Cutting a ring of 13 sites into fragments: lower bounds in the Hubbard model

The 13 sites have one orbital each, and the 13 bonds are 1–2–…–13 and 1–13. The Hamiltonian is H = −t Σ hᵢⱼ + U Σ nᵢ↑nᵢ↓, where hᵢⱼ = Σσ (c†ᵢσ cⱼσ + h.c.) hops along a bond. Here t = −1 and U = 8, so energies are in units of |t|.

We bound E₀, the lowest energy of this finite lattice model with 13 electrons, using interacting pieces of at most four sites.

Bounds are rounded outwards (lower ones down, upper ones up). Gaps and percentages come from the printed numbers.

From above, the best determinant found gives −2.964 and a matrix-product state of bond dimension 200 gives E₀ ≤ −4.196, with a hopping energy of −7.96. For a lower bound, put xᵢ = nᵢ − 1 and qᵢ = xᵢ²/2. Since Σxᵢ = 0, the on-site terms equal 8Σqᵢ, and any multiple μΣxᵢ can be subtracted. If H is cut into pieces, E₀ is at least the sum of their lowest eigenvalues, each taken over all electron numbers N and spins S (Anderson's bound).

Start with the bonds. Each term is shared equally among those of the 13 pieces that contain it. Here μ = 0. Like pieces share a row.

piece | how many | N, S | energy ≥
h₁₂ + 4(q₁ + q₂) | 13 | 2, 0 | −0.82843

So E₀ ≥ −13×0.82843 = −10.76959.

The next table tunes the shares, then adds a free-electron piece that spans the whole graph (its minimum is −Σ|one-electron levels|), and then lets overlapping pieces trade terms Sᵢ·Sⱼ, xᵢxⱼ and longer hops that cancel in the sum. Each entry has its own tuned μ.

pieces | how many | sites in each | equal | tuned | free piece | trades | gap/hopping energy | seconds
bonds | 13 | 2 | −10.77 | −10.77 | −10.57 | −10.57 | 80% | 0.09
stars (a site and its neighbours) | 13 | 3 | −6.49 | −5.39 | −5.39 | −5.39 | 15% | 0.2
connected sets of four | 13 | 4 | −6.21 | −4.89 | −4.89 | −4.89 | 8.7% | 0.3

For the connected sets of four, the three steps remove 66%, 0% and 0% of the equal shares' gap.

Here is a whole certificate on the connected sets of four, with the shares from the column “tuned” rounded. Here μ = 0. Copies are images under the symmetries of H. A piece's slack is its mean in the symmetry-averaged trial state less its bound.

piece | copies | N, S | energy ≥ | slack
0.25(h₁₂ + h₃₄) + 0.5h₂₃ + 0.2(q₁ + q₄) + 3.8(q₂ + q₃) | 13 | 4, 0 | −0.377 | 0.054

So E₀ ≥ −13×0.377 = −4.901. The best entry in the table of all the cuts gives −4.89 ≤ E₀ ≤ −4.196.